Rotational levels of ⁹Be²⁸Si⁻ up to J = 60

For the ⁴Σ⁻ state of ⁹Be²⁸Si⁻, with electron spin ignored, let ρ = r/(2.166 Å) > 0 be the scaled bond length and z = 1 − 1/ρ. At rotational quantum number J, in cm⁻¹,

H_J = 0.5271(−d²/dρ² + J(J + 1)/ρ²) + V, V = 138700z² − 164000z³ − 225000z⁴ − 102000z⁵ + 1800000z⁶.

The constant B = 0.5271 belongs to the reduced mass 6.8164 u. V was fitted to B3LYP/def2-TZVPPD energies from 1.85 to 2.80 Å (rms error 2 cm⁻¹ about its unrounded minimum) and made to keep a single well outside that range; the rounded numbers define H_J.

Bound the lowest eigenvalue E(J) for J ≤ 60, and the rotational constant B₀ = 0.5271⟨1/ρ²⟩ of the J = 0 state. All claims are about this model, not about experiment.

Bounds, including the coefficients of linear ones, the range of B₀'s percentage change and any figure marked "at least", are rounded outwards (lower ones down, upper ones up). Gaps and percentages come from the printed numbers.

By Sturm's theorem V ≥ 75930(z − 0.0004)² − 0.03 for all z < 1. The right side is Kratzer's potential, 75930/ρ² − 151799.3/ρ + 75869.24. Its 1/ρ² term joins the centrifugal one, leaving a Coulomb problem at any J. With g = 75930/0.5271 = 144052.362 and n = ½ + √(g + (J + ½)²),

E(J) ≥ 75930·0.9996²·(1 − g/n²) − 0.03.

At J = 0, n = 380.042635 and E ≥ 199.6; at J = 60, n = 384.833985 and E ≥ 2072.1. The curve 75000(z + 0.001)² − 1, also under V and with its own g = 142287.991, gives a lower bound β on the next level when n is raised by 1.

Trial functions ρ^p exp(−bρ) have rational moments. For J = 0 take p = 509.9 and b = 508, so that (1019.8 − k)⟨zᵏ⁺¹⟩ = (3.8 − 2k)⟨zᵏ⟩ + k⟨zᵏ⁻¹⟩ and ⟨z⟩ = 0.00373, ⟨z²⟩ = 0.000988130, ⟨z³⟩ = 7.128×10⁻⁶, ⟨z⁴⟩ = 2.90×10⁻⁶, ⟨z⁵⟩ = 1.61×10⁻⁸ and ⟨z⁶⟩ = 1.42×10⁻⁸. The kinetic energy is 0.5271·508²/1018.8 = 133.515 and ⟨V⟩ = 137.054 − 1.169 − 0.652 − 0.002 + 0.026. The sum ε, rounded up below, is an upper bound, and with the variance σ² Temple's lower bound is ε − σ²/(β − ε).

J | Kratzer's bound | p | b | ε | σ² | β | Temple's bound
0 | 199.6 | 509.9 | 508 | 268.78 | 153 | 593.2 | 268.29
15 | 325.2 | 509.4 | 507 | 394.35 | 154 | 718.3 | 393.86
30 | 684.3 | 507.7 | 504 | 754.08 | 157 | 1075.4 | 753.58
45 | 1270.1 | 504.9 | 499 | 1344.18 | 162 | 1658.1 | 1343.65
60 | 2072.1 | 499 | 490 | 2158.37 | 173 | 2455.6 | 2157.78

At J = 60 the gap between the bounds, relative to the rotational energy 1890, is 4.6% with Kratzer's curve (200 ms) and 0.031% with Temple's (50 ms, given β). Mixing in the powers ρ^(p−2) to ρ^(p+2) gives [2158.25153, 2158.25221], or 3.6×10⁻⁵% (3 ms, given β, p and b), and with ρ^(p−4) to ρ^(p+4) the gap is 1.1×10⁻⁷% (5 ms). Those nine functions give 268.675558 ≤ E(0) ≤ 268.675559, 394.248730 ≤ E(15) ≤ 394.248732, 753.972369 ≤ E(30) ≤ 753.972370, 1344.066025 ≤ E(45) ≤ 1344.066026 and 2158.252131 ≤ E(60) ≤ 2158.252133.

H_J is linear in λ = J(J + 1), so E is a minimum of linear functions and concave in λ. It lies above the chord from λ = 0 to 3660, and below the line given by the J = 0 trial function, whose ⟨1/ρ²⟩ is 1016²/(1019.8·1018.8). For all 61 values of J at once,

268.675 + 0.516277λ ≤ E(J) ≤ 268.78 + 0.523693λ.

At J = 30 (λ = 930) this reads 748.81261 ≤ E ≤ 755.81449. The chord loses 5.2 there, against 70 for Kratzer's curve.

B₀ is the slope at λ = 0, so it lies between the slopes of the chords on either side. The operator is just as well defined for the unphysical λ = ±¼. Thirteen functions give E ≥ 268.54463192 at λ = −¼, E ≤ 268.67555883 at 0 and E ≥ 268.80648546 at ¼, so 0.5237065 ≤ B₀ ≤ 0.5237077. Zero-point motion thus changes the rotational constant of ⁹Be²⁸Si⁻ by −0.6439% to −0.6435%. Dunham's first-order estimate, with ω = 2√(0.5271·138700) and a₁ = −164000/138700 − 2, is B + 3B²(1 + a₁)/ω = 0.5237362, too high by at least 2.8×10⁻⁵.

Concavity also makes the rigid rotor E(0) + B₀λ an upper bound. Its certified excess, beside the usual centrifugal estimate (0.5271²/138700)λ², is:

J | excess | estimate
15 | [0.11638, 0.11668] | 0.115380
30 | [1.7502, 1.7514] | 1.7325
45 | [8.6819, 8.6845] | 8.5832
60 | [27.1892, 27.1937] | 26.833

At J = 60 the estimate is too low by at least 0.35.

Gaps and ratios use the printed bounds unless stated. Intermediate decimals and uncertified values are each rounded from full precision.